Squares of spin sums for a Heisenberg magnet on a graph of five sites and eight bonds

Site i has spin sᵢ and spin vector Sᵢ (ħ = 1). Enclose the lowest eigenvalue E₀ of
  (a) H = 2S₁·S₂ + 2S₁·S₃ + S₂·S₃ + 2S₂·S₄ + 2S₂·S₅ + 2S₃·S₄ + 2S₃·S₅ + 2S₄·S₅, with all spins 5/2
  (b) H = S₁·S₂ + 4S₁·S₃ + 4S₂·S₃ + 4S₂·S₄ + 4S₂·S₅ + 2S₃·S₄ + 4S₃·S₅ + 4S₄·S₅, with all spins 5/2
  (c) H = 3S₁·S₂ + 2S₁·S₃ + 3S₂·S₃ + 3S₂·S₄ + 3S₂·S₅ + 3S₃·S₄ + 3S₃·S₅ + 2S₄·S₅, with all spins 3/2

Bounds are rounded outwards (lower ones down, upper ones up). Percentages come from the rounded numbers as printed, and those for product states are rounded up.

(a) Each Sᵢ² is a number, so any diagonal may be added to the matrix of couplings. The diagonal (4, 5, 5, 2, 2) makes it positive semidefinite:
  2H + 4S₁² + 5S₂² + 5S₃² + 2S₄² + 2S₅² = (2S₁ + S₂ + S₃)² + (2S₂ + S₄ + S₅)² + (2S₃ + S₄ + S₅)².
So E₀ ≥ −[4·(35/4) + 5·(35/4) + 5·(35/4) + 2·(35/4) + 2·(35/4)]/2 = −315/4 = −78.75. Not every square can vanish:
  (2S₁ + S₂ + S₃)² ≥ 5. With A = S₁ and B = S₂ + S₃ it equals 2(A + B)² + 2A² − B², which is least when A + B, A and B have the spins 3/2, 5/2 and 4.
  (2S₂ + S₄ + S₅)² ≥ 5. With A = S₂ and B = S₄ + S₅ it equals 2(A + B)² + 2A² − B², which is least when the spins are 3/2, 5/2 and 4.
  (2S₃ + S₄ + S₅)² ≥ 5. With A = S₃ and B = S₄ + S₅ it equals 2(A + B)² + 2A² − B², which is least when the spins are 3/2, 5/2 and 4.
This adds [5 + 5 + 5]/2, and E₀ ≥ −285/4 = −71.25.

For an upper bound, take coherent spins in a plane, with sites 1 to 5 at 0°, 180°, 180°, 0°, 0°. Each bond gives its coupling times sᵢsⱼ times a cosine. Leaving out any zeros, ⟨H⟩ = (25/2)·(−1) + (25/2)·(−1) + 25/4 + (25/2)·(−1) + (25/2)·(−1) + (25/2)·(−1) + (25/2)·(−1) + 25/2 = −225/4 = −56.25. For classical vectors of lengths sᵢ the same identity gives H ≥ −225/4, so this is a classical ground state.

To do better, take the state with
  S₁ + S₄ + S₅ (spin 15/2) and S₂ + S₃ (spin 5) coupled to spin 5/2 up, with scalar product −85/2 and ⟨S₁ᶻ⟩ = ⟨S₄ᶻ⟩ = ⟨S₅ᶻ⟩ = 85/42, ⟨S₂ᶻ⟩ = ⟨S₃ᶻ⟩ = −25/14
In a group of sites at its largest spin p, Sᵢ acts as sᵢ/p times the group's spin, and an inner bond gives sᵢsⱼ. The moments follow from a rule: if spins p and q are coupled to total spin S with Sᶻ = S, the first has the mean z component [S(S+1) + p(p+1) − q(q+1)]/(2S + 2). This gives ⟨H⟩ = 2·(−85/12) + 2·(−85/12) + 25/4 + 2·(−85/12) + 2·(−85/12) + 2·(−85/12) + 2·(−85/12) + 2·(25/4) = −265/4 = −66.25.

Hence −71.25 ≤ E₀ ≤ −66.25, a gap of 7.5% of the trial energy's depth below the spectrum's mean (at 0). Numerically (uncertified) E₀ ≈ −66.2500, so the lower bound has all of the slack.

(b) The diagonal (3, 4, 19/2, 5, 5) makes the couplings positive semidefinite:
  2H + 3S₁² + 4S₂² + (19/2)S₃² + 5S₄² + 5S₅² = (1/3)(3S₁ + S₂ + 4S₃)² + (1/5)(4S₂ + 2S₃ + 5S₄ + 4S₅)² + (1/105)(7S₂ + 16S₃ + 12S₅)² + (1/21)(4S₃ + 3S₅)² + (1/6)S₃².
So E₀ ≥ −[3·(35/4) + 4·(35/4) + (19/2)·(35/4) + 5·(35/4) + 5·(35/4)]/2 = −1855/16 = −115.9375. Also
  (4S₃ + 3S₅)² ≥ 35/4. With A = S₃ and B = S₅ it equals 12(A + B)² + 4A² − 3B², which is least when the spins are 0, 5/2 and 5/2.
  S₃² ≥ 35/4, as its spin is at least 5/2.
This adds [(1/21)·(35/4) + (1/6)·(35/4)]/2, and E₀ ≥ −115.

For an upper bound, take coherent spins in a plane, with sites 1 to 5 at 0°, 0°, 180°, 180°, 0°. Then ⟨H⟩ = 25/4 + 25·(−1) + 25·(−1) + 25·(−1) + 25 + 25/2 + 25·(−1) + 25·(−1) = −325/4 = −81.25. For classical vectors the same identity gives H ≥ −1325/16, so no product state is more than 2.0% deeper.

To do better, take the state with
  S₃ + S₄ (spin 5) and S₁ + S₂ + S₅ (spin 15/2) coupled to spin 5/2 up, with scalar product −85/2 and ⟨S₁ᶻ⟩ = ⟨S₂ᶻ⟩ = ⟨S₅ᶻ⟩ = 85/42, ⟨S₃ᶻ⟩ = ⟨S₄ᶻ⟩ = −25/14
This gives ⟨H⟩ = 25/4 + 4·(−85/12) + 4·(−85/12) + 4·(−85/12) + 4·(25/4) + 2·(25/4) + 4·(−85/12) + 4·(−85/12) = −1175/12 ≤ −97.9166.

Hence −115 ≤ E₀ ≤ −97.9166, a gap of 17% of the trial energy's depth below the spectrum's mean (at 0). Numerically E₀ ≈ −102.2763, so the lower bound has 74% of the slack.

(c) The diagonal (5, 6, 5, 4, 4) makes the couplings positive semidefinite:
  2H + 5S₁² + 6S₂² + 5S₃² + 4S₄² + 4S₅² = (1/5)(5S₁ + 3S₂ + 2S₃)² + (1/4)(3S₂ + 3S₃ + 4S₄ + 2S₅)² + (3/4)(S₂ + S₃ + 2S₅)² + (6/5)(S₂ − S₃)².
So E₀ ≥ −[5·(15/4) + 6·(15/4) + 5·(15/4) + 4·(15/4) + 4·(15/4)]/2 = −45. Also
  (S₂ + S₃ + 2S₅)² ≥ 3. With A = S₂ + S₃ and B = S₅ it equals 2(A + B)² − A² + 2B², which is least when the spins are 1/2, 2 and 3/2.
  (S₂ − S₃)² ≥ 3. With A = S₂ and B = S₃ it equals −(A + B)² + 2A² + 2B², which is least when the spins are 3, 3/2 and 3/2.
This adds [(3/4)·3 + (6/5)·3]/2, and E₀ ≥ −42.075.

For an upper bound, take coherent spins in a plane, with sites 1 to 5 at 0°, 180°, 180°, 0°, 0°. Then ⟨H⟩ = (27/4)·(−1) + (9/2)·(−1) + 27/4 + (27/4)·(−1) + (27/4)·(−1) + (27/4)·(−1) + (27/4)·(−1) + 9/2 = −27. For classical vectors the same identity gives H ≥ −27, so this is a classical ground state.

To do better, take the state with
  S₁ + S₄ + S₅ (spin 9/2) and S₂ + S₃ (spin 3) coupled to spin 3/2 up, with scalar product −33/2 and ⟨S₁ᶻ⟩ = ⟨S₄ᶻ⟩ = ⟨S₅ᶻ⟩ = 11/10, ⟨S₂ᶻ⟩ = ⟨S₃ᶻ⟩ = −9/10
This gives ⟨H⟩ = 3·(−11/4) + 2·(−11/4) + 3·(9/4) + 3·(−11/4) + 3·(−11/4) + 3·(−11/4) + 3·(−11/4) + 2·(9/4) = −71/2 = −35.5.

Hence −42.075 ≤ E₀ ≤ −35.5, a gap of 19% of the trial energy's depth below the spectrum's mean (at 0). Numerically E₀ ≈ −35.6079, so the lower bound has 98% of the slack.